Dicke model of 5 qubits with a diamagnetic term and a direct dipole coupling

N = 5 qubits with Pauli matrices X, Y, Z couple to an untruncated mode through q = a + a† and y = ΣXᵢ/√N. In units of a's quantum,
H = a†a + 0.5ΣZᵢ + 0.25q² + 0.3qy + 0.1y².
Enclose the ground energy E over all spin sectors, and ⟨q²⟩.

Bounds and percentage ranges are rounded outwards (lower ends down, upper ends up), and product states' energies are rounded up. Gaps and percentage errors come from the printed numbers.

With |A|² = A†A, a†a = |a − a†|²/4 + q²/4 − 1/2, so the commuting coordinates x = (q, y) have the potential xᵀKx/4, with K = [2, 0.6; 0.6, 0.4]. The qubits' splitting is Δ = 1. If their total spin were an oscillator (Holstein–Primakoff), the squared frequencies would be the eigenvalues of diag(1, 1)(K + diag(0, 1)), so z² − 3.4z + 2.44 = 0 and z ≈ 1.03, 2.37. The unrounded roots estimate E as (Σ√z − 2)/2 − 2.5 ≈ −2.222884. A product state with ⟨X⟩ = 0, and each mode in its best Gaussian state, gives E ≤ −2.192893. Ritz's method on 486 permutation-symmetric states about it gives E ≤ −2.222322, a gain of C ≈ 0.0294.

From below, subtract |A|²/4 for one operator A on each mode and each qubit, as if the ground state were a Gaussian in x.
For a: A = (a − a†) + 1.394q + 0.238y. Its commutator leaves (1.394 − 1)/2 = 0.197.
For a qubit: A = −icY + 0.971(X − y/√5) + (0.236q + 1.133y)/√5. Its own X has the weight 0.971 + (1.133 − 0.971)/5 = 1.0034, so c = 1/1.0034 ≈ 0.9966115 makes the commutator supply 0.5Z. In the sum over the group, Σ(X − y/√N)² = N − y² and its cross terms cancel, so the group costs 5(c² + 0.971²)/4 ≤ 2.420095.
Let W's rows be the linear forms in x that end each A. What is left of K is
K + diag(0, 0.971²) − WᵀW = [0.001068, 0.00084; 0.00084, 0.002508].
That is positive semidefinite, with the nonzero pivots 0.0011, 0.0018, so E ≥ 0.197 − 2.420095 = −2.223095.

With more digits, and with parts of W left out:
restriction | lower bound | gap/C | time
no x in the mode's A (adiabatic) | −2.908 | 23 | 10 ms
W diagonal | −2.459 | 8.1 | 10 ms
no q in the qubits' A | −2.241 | 0.64 | 10 ms
no y in the mode's A | −2.250 | 0.94 | 10 ms
no restriction | −2.222389 | 0.0023 | 10 ms
The oscillator estimate is too low by 1.6% to 2.0% of C.

Re-optimized squares give H + 0.01q² ≥ −2.214993 and H − 0.01q² ≥ −2.229868. Subtracting E ≤ −2.222322 and dividing shows 0.7329 ≤ ⟨q²⟩ ≤ 0.7546 in the ground state, where a's vacuum has 1.

With one thing changed, and C taken afresh in each row:
change | product state's energy (⟨X⟩ = 0) | oscillator estimate | E | gap/C
mode–qubit couplings × 0.25 | −2.192893 | −2.202583 | [−2.201394, −2.201378] | 0.0019
× 0.5 | −2.192893 | −2.206515 | [−2.205468, −2.205445] | 0.0018
× 0.75 | −2.192893 | −2.213206 | [−2.212393, −2.212355] | 0.0020
× 1.5 | −2.19289 | −2.25287 | [−2.25318, −2.25293] | 0.0042
× 2 | −2.19289 | −2.30288 | [−2.30355, −2.30254] | 0.0092
each N × 4 | −9.692893 | −9.722884 | [−9.722766, −9.722747] | 6.4e-4
each N × 20 | −49.6928932 | −49.7228841 | [−49.7228612, −49.7228570] | 1.4e-4